A bulk donor with Rashba coupling, in an in-plane Zeeman field

In effective atomic units, H = ½p² + 0.2(σ_xp_y − σ_yp_x) − σ_x − 1/r, with Pauli matrices σ. Enclose E, the lowest level with odd parity under x → −x combined with σ_x and even parity in z, in the 3D continuum.

Bounds are rounded outwards (lower ones down, upper ones up). Gaps and percentages come from the printed numbers.

Without the attraction, H₀ has the lowest band ½p² − √((0.2p_y − 1)² + (0.2p_x)²). At its minimum the spin lies along the field, and the energy is E₀ = −0.2²/2 − 1 = −1.02. Below, a label (m, spin) stands for its normalized projection on the mirror sector, so that m = 0 with ↑ has the spinor (|↑⟩ − |↓⟩)/√2.

Absorbing the coupling into a matrix gauge field costs at most (0.04 + 0.04)/2, so the diamagnetic inequality gives E ≥ −0.5 − 0.04 − 1 = −1.54. Giving 0.415p² to the attraction puts its lowest level in this sector, n = 1, at −0.5/0.83. Then the band of H₀ − 0.415p² starts at −0.2²/0.34 − 1 = −19/17. Together, E ≥ −1.7201. From above, the trial function e^(−λr) with nℓ, m, spin = 1s, 0, ↑ has ⟨H⟩ = 0.5λ² − λ + 1, and λ = 1 gives E ≤ 0.5.

To prove E ≥ ε, show that H − ε has no negative eigenvalue. For a share t of the kinetic energy, write H − ε = [t(p² + λ²)/2 − 1/r] + W. The bracket is diagonal in the Sturmians, which are Coulomb functions with the common exponent λ and ⟨1/r⟩ = 1. Its entries are tλn − 1, with n = radial nodes + ℓ + 1, so only the first few are negative. If W ≥ 0, then W ≥ WP(PWP)⁻¹PW for any projector P (Aronszajn), and with P on a few Sturmians that leaves a finite matrix. For one function φ, with w = ⟨s, Wφ⟩ on each Sturmian s, the determinant changes sign, so that one negative eigenvalue is lifted, if ⟨φ, Wφ⟩ + Σw²/(tλn − 1) < 0. Sturmians left out of a table have w = 0.

Take t = 0.76, λ = 0.8 and ε = −1.33. Then the band of H₀ − 0.38p² starts at −0.2²/0.48 − 1 = −13/12. That is at least ε + tλ²/2 = −1.0868, so W ≥ 0. For the single Sturmian φ with nℓ, m, spin = 1s, 0, ↑,
  Wφ = [0.192/r + 1.01 + 0.2(σ_xp_y − σ_yp_x) − σ_x]φ.
The table has each operator's element between s and φ at λ = 1. By scaling, w is their sum with the weights 1.01/0.8 = 1.2625, 0.2 and −1/0.8 = −1.25, plus 0.192 for s = φ.
s (nℓ, m, spin) | overlap | σ_xp_y − σ_yp_x | σ_x | w | tλn − 1 | w²/(tλn − 1)
1s, 0, ↑ | 1 | 0 | −1 | 2.705 | −0.392 | −18.67
2s, 0, ↑ | −√2/2 | 0 | √2/2 | −1.777 | 0.216 | 14.62
2p, 1, ↓ | 0 | −1 | 0 | −0.2000 | 0.216 | 0.1852
The last column and ⟨φ, Wφ⟩ = 2.705 add up to −1.2 < 0. That lifts the bracket's only negative entry, so E ≥ −1.33.

Now P takes all Sturmians with n ≤ N. The upper bound is Rayleigh–Ritz's in the same shells, with its own λ, and both are checked in interval arithmetic.
N | functions | λ | t | lower | upper | gap/binding | seconds, given λ
1 | 1 | 0.8 | 0.76 | −1.33 | 0.5 | 14 | 0.009
2 | 4 | 0.65 | 0.66 | −1.199 | −1.126 | 0.57 | 0.009
3 | 10 | 0.65 | 0.53 | −1.1558 | −1.1450 | 0.084 | 0.009
5 | 35 | 0.65 | 0.5 | −1.148283 | −1.148173 | 8.6e-4 | 0.01
7 | 84 | 0.65 | 0.5 | −1.1482212 | −1.14821963 | 1.2e-5 | 0.02
10 | 220 | 0.8 | 0.36 | −1.1482200752 | −1.1482200675 | 6.0e-8 | 0.06
The binding energy obeys 0.1282200675 ≤ E₀ − E ≤ 0.1282200752, and relative gaps use its lower end. The earlier lower bounds fall short of the best upper one by 306% (diamagnetic inequality), 446% (shared kinetic energy) and 142% (one-function projection).

Perturbation theory from −1/2 adds 1 at first order, and −0.04 (ℓ = 1) at second order. Its total, 0.46, is above the best upper bound by 1250% of the binding energy.

Keeping only the lowest angular momenta, at N = 7 and the same λ, with t searched afresh:
max ℓ | its weight in ψ at N = 10 (uncertified) | lower | upper
0 | 0.0011 | −1.26 | 0.6
1 | 0.8058 | −1.186 | −1.127
2 | 0.1729 | −1.1546 | −1.1456
3 | 0.0186 | −1.14864 | −1.14798
4 | 0.0014 | −1.148248 | −1.148202

The best Ritz function's moments (uncertified), with the first trial's in brackets, are ⟨1/r⟩ ≈ 0.257 (1.00), ⟨r⟩ ≈ 4.87 (1.50), ⟨σ_xp_y − σ_yp_x⟩ ≈ −0.232 (0) and ⟨σ_x⟩ ≈ 0.996 (−1.00).

Other levels, bounded the same way:
sector | level | lower | upper | level − E ≥ | ≤
even mirror parity, even in z | 1 | −1.52447 | −1.52446 | −0.37625 | −0.37623
even mirror parity, odd in z | 1 | −1.14592 | −1.14591 | 0.00230 | 0.00232
odd mirror parity, odd in z | 1 | −1.07650 | −1.07649 | 0.07172 | 0.07174

Varying the Zeeman field:
Zeeman field | E₀ | binding at least | at most
0 | −0.02 | 0.51856 | 0.51859
0.5 | −0.52 | 0.13233 | 0.13234
1 | −1.02 | 0.12822 | 0.12823
2 | −2.02 | 0.12654 | 0.12655
4 | −4.02 | 0.12575 | 0.12577